Lowest level of a T-shaped junction of two quantum wells with 200 meV barriers

In this cross-section the outer rectangles reach to infinity. The inner column is 3 nm wide, and the inner row is 3 nm high.

 1   2   3
[4] [5] [6]
 7  [8]  9

Brackets mark the well material, with V = 0 and effective mass m = 0.2. Elsewhere V = 200 meV and m = 0.22. Bound the lowest level E of −∇·c∇ + V in the plane, where c = (38.1/m) meV·nm², and its binding energy below the continuum of the quantum wells. Where is the coarse lower bound's slack?

Bounds, including those on the binding energy, are rounded outwards (lower ones down, upper ones up). Gaps and binding energies come from the printed bounds.

In meV and nm, c = 190.5 in the well and 173.2 outside. Motion along any one column or row costs at least that line's one-dimensional lowest level ε.

line | well widths | ε ≥
column 1, 4, 7 | 3 nm | 70.4
column 2, 5, 8 | unbounded | 0
column 3, 6, 9 | 3 nm | 70.4
row 1, 2, 3 | no well | 200
row 4, 5, 6 | unbounded | 0
row 7, 8, 9 | 3 nm | 70.4

The outermost lines put the continuum's edge between 70.474 and 70.475. With ε as the potential along the other axis, and the smaller c throughout, the adiabatic bound is E ≥ 39.8 by columns and 50.0 by rows. Hard walls around a 3 nm strip give E ≤ 190.5×π²/9 ≤ 209.0, too high to show binding.

Hersch's method gives each shared border its own number p, and adds p∫ψ² over that border to the energy on one side and −p∫ψ² on the other, which changes nothing in total. Each rectangle then separates into intervals with these Robin coefficients at their ends (c∂ψ/∂n + pψ = 0), and E is at least the lowest rectangle's level. The table gives each interval's two coefficients and its ground state, with rounded constants and coordinates measured within the rectangle, and adds up the exact levels, each rounded down.

rectangle | x ends: ground state | y ends: ground state | level ≥
1 | (open, −20): exp(0.115x) | (−155, open): exp(−0.895y) | 200 − 2.4 − 138.8 = 58.8
2 | (20, 20): cos(0.270x − 0.40) | (−160, open): exp(−0.924y) | 200 + 12.5 − 147.9 = 64.6
3 | (−20, open): exp(−0.115x) | (−155, open): exp(−0.895y) | 200 − 2.4 − 138.8 = 58.8
4 | (open, −30): exp(0.157x) | (100, 155): cos(0.569y − 0.75) | −4.8 + 61.6 = 56.8
5 | (30, 30): cos(0.312x − 0.47) | (25, 160): sin(0.453(3−y) + 0.49) | 18.5 + 39.0 = 57.5
6 | (−30, open): exp(−0.157x) | (100, 155): cos(0.569y − 0.75) | −4.8 + 61.6 = 56.8
7 | (open, −120): exp(0.693x) | (open, −100): exp(0.577y) | 200 − 83.2 − 57.8 = 59.0
8 | (120, 120): cos(0.562x − 0.84) | (open, −25): exp(0.131y) | 60.1 − 3.3 = 56.8
9 | (−120, open): exp(−0.693x) | (open, −100): exp(0.577y) | 200 − 83.2 − 57.8 = 59.0

Hence E ≥ 56.8, set by rectangles 4, 6 and 8. Subdividing tightens this. Each row below uses the optimal p on its grid for the lower bound, and Rayleigh–Ritz with piecewise biquadratic functions for the upper one. Those end in exponential tails.

parts per inner side | per open side | numbers p | lower | upper | gap/binding | time
1 | 1 | 12 | 57.33 | 66.34 | 89% | 6 ms
2 | 2 | 60 | 59.76 | 60.74 | 9.7% | 10 ms
4 | 4 | 264 | 60.15 | 60.40 | 2.5% | 40 ms
8 | 8 | 1104 | 60.301 | 60.362 | 0.60% | 0.1 s
16 | 17 | 4900 | 60.343 | 60.358 | 0.15% | 1.1 s

It binds by 10.116 to 10.132 meV (the table divides by the first), where the adiabatic bound allows 20.5 and the certificate 13.7.

With undivided rectangles, the best p makes all 9 levels equal, and their Lagrange multipliers act as probabilities. On the best trial state the 9 inequalities have a total slack of 60.358 − 57.33 ≈ 3.0. The shares, uncertified, are:

rectangle | multiplier | trial probability | slack
5 | 19.9% | 27.1% | 5.2%
8 | 29.8% | 25.3% | 13.3%
4, 6 (each) | 19.2% | 17.5% | 11.0%
7, 9 (each) | 3.9% | 4.2% | 29.2%
2 | 1.0% | 1.6% | 0.1%
1, 3 (each) | 1.5% | 1.4% | 0.5%
sum as rounded | 99.9% | 100.2% | 100.0%